Shifting the density of four strictly correlated atoms on 7 sites of a body-centred cubic lattice

A finite lattice model has four atoms, at most one per site. With coordinates in units of 1/√3, the sites are A (2,2,0), B (1,1,1), C (3,1,1), D (0,0,2), E (2,0,2), F (2,2,2), G (3,1,3). The soft-core pair energy 200/(1 + r⁶/27) is rounded to w = 193, 184, 117, 71, 59 at squared distances r² = 1, 4/3, 8/3, 11/3, 4. For 0 ≤ x ≤ 0.8 the mean occupations are ρ = A 0.2 + x, B 1 − x, C 0.7, D 0.1 + x, E 0.8, F 0.9 − x, G 0.3. A plan is a mixture of configurations (lists of occupied sites) with these means, and V(x) is the least mean repulsion of any plan.

The pair energies are
    B   C   D   E   F   G
A 193 193  59 117 184  71
B     184 193 193 193 117
C          71 193 193 184
D             184 117  71
E                 184 193
F                     193

Lower bounds. For a potential u on the sites, let c be the least of repulsion minus summed u over the 35 configurations. Averaging over a plan gives V(x) ≥ c + Σ u_i ρ_i(x), a line of slope u_A + u_D − u_B − u_F. Each u below is optimal at the stated x, and a configuration that attains c is in brackets.
1. At x = 0, u = (67, 256, 143, 0, 189, 256, 76) has c = 1064 − 768 = 296 (ABEF) and Σuρ = 773.9 − 445x, so V ≥ 1069.9 − 445x.
2. At x = 0.8, u = (37, 189, 134, 0, 180, 162, 12) has c = 704 − 238 = 466 (ABDG) and Σuρ = 583.6 − 314x, so V ≥ 1049.6 − 314x.
3. Lines 1 and 2 cross at x ≈ 0.15, where u = (55, 198, 152, 0, 189, 198, 39) has c = 884 − 481 = 403 (ABEG) and Σuρ = 656.5 − 341x, so V ≥ 1059.5 − 341x.
4. Lines 2 and 3 cross at x ≈ 0.37, where u = (55, 198, 152, 0, 189, 180, 21) has c = 884 − 463 = 421 (ABEG) and Σuρ = 634.9 − 323x, so V ≥ 1055.9 − 323x.

Upper bounds. At both ends, and wherever the highest line changes, a plan attains it:
x = 0: 0.6 BCEF + 0.1 ABEG + 0.1 ABFG + 0.1 BCDF + 0.1 BEFG costs 0.6·1140 + 0.1·884 + 0.1·951 + 0.1·951 + 0.1·1073 = 1069.9.
Lines 1 and 3, x = 10.4/104 = 0.1: 0.6 BCEF + 0.2 ABEG + 0.1 ADFG + 0.1 BCDF costs 0.6·1140 + 0.2·884 + 0.1·695 + 0.1·951 = 1025.4.
Lines 3 and 4, x = 3.6/18 = 0.2: 0.5 BCEF + 0.2 ABEG + 0.1 ACDG + 0.1 ADEF + 0.1 BCDF costs 0.5·1140 + 0.2·884 + 0.1·649 + 0.1·845 + 0.1·951 = 991.3.
Lines 4 and 2, x = 6.3/9 = 0.7: 0.5 ACDE + 0.2 ABEG + 0.1 ACDG + 0.1 ADEF + 0.1 BCDF costs 0.5·817 + 0.2·884 + 0.1·649 + 0.1·845 + 0.1·951 = 829.8.
x = 0.8: 0.6 ACDE + 0.1 ABDG + 0.1 ABEG + 0.1 ACDG + 0.1 ADEF costs 0.6·817 + 0.1·704 + 0.1·884 + 0.1·649 + 0.1·845 = 798.4.
Mixing neighbouring plans attains it in between, so V is exact throughout. Its greatest sag below its end-to-end chord is 10.73, and relative to that the largest gap was 53% with 2 lines and 28% with 3.

At a kink two potentials are optimal, so their difference stops a combination of counts n from fluctuating:
x | slope | in every optimal plan
0.1 | −445 → −341 | 67n(C) + 58n(DE) + 46n(A) + 21n(G) = 125, and also n(AC) = 1
0.2 | −341 → −323 | n(FG) = 1
0.7 | −323 → −314 | 2n(D) + n(BEG) = 3
For any bias b between −445 and −341, V(x) − bx is least at x = 0.1.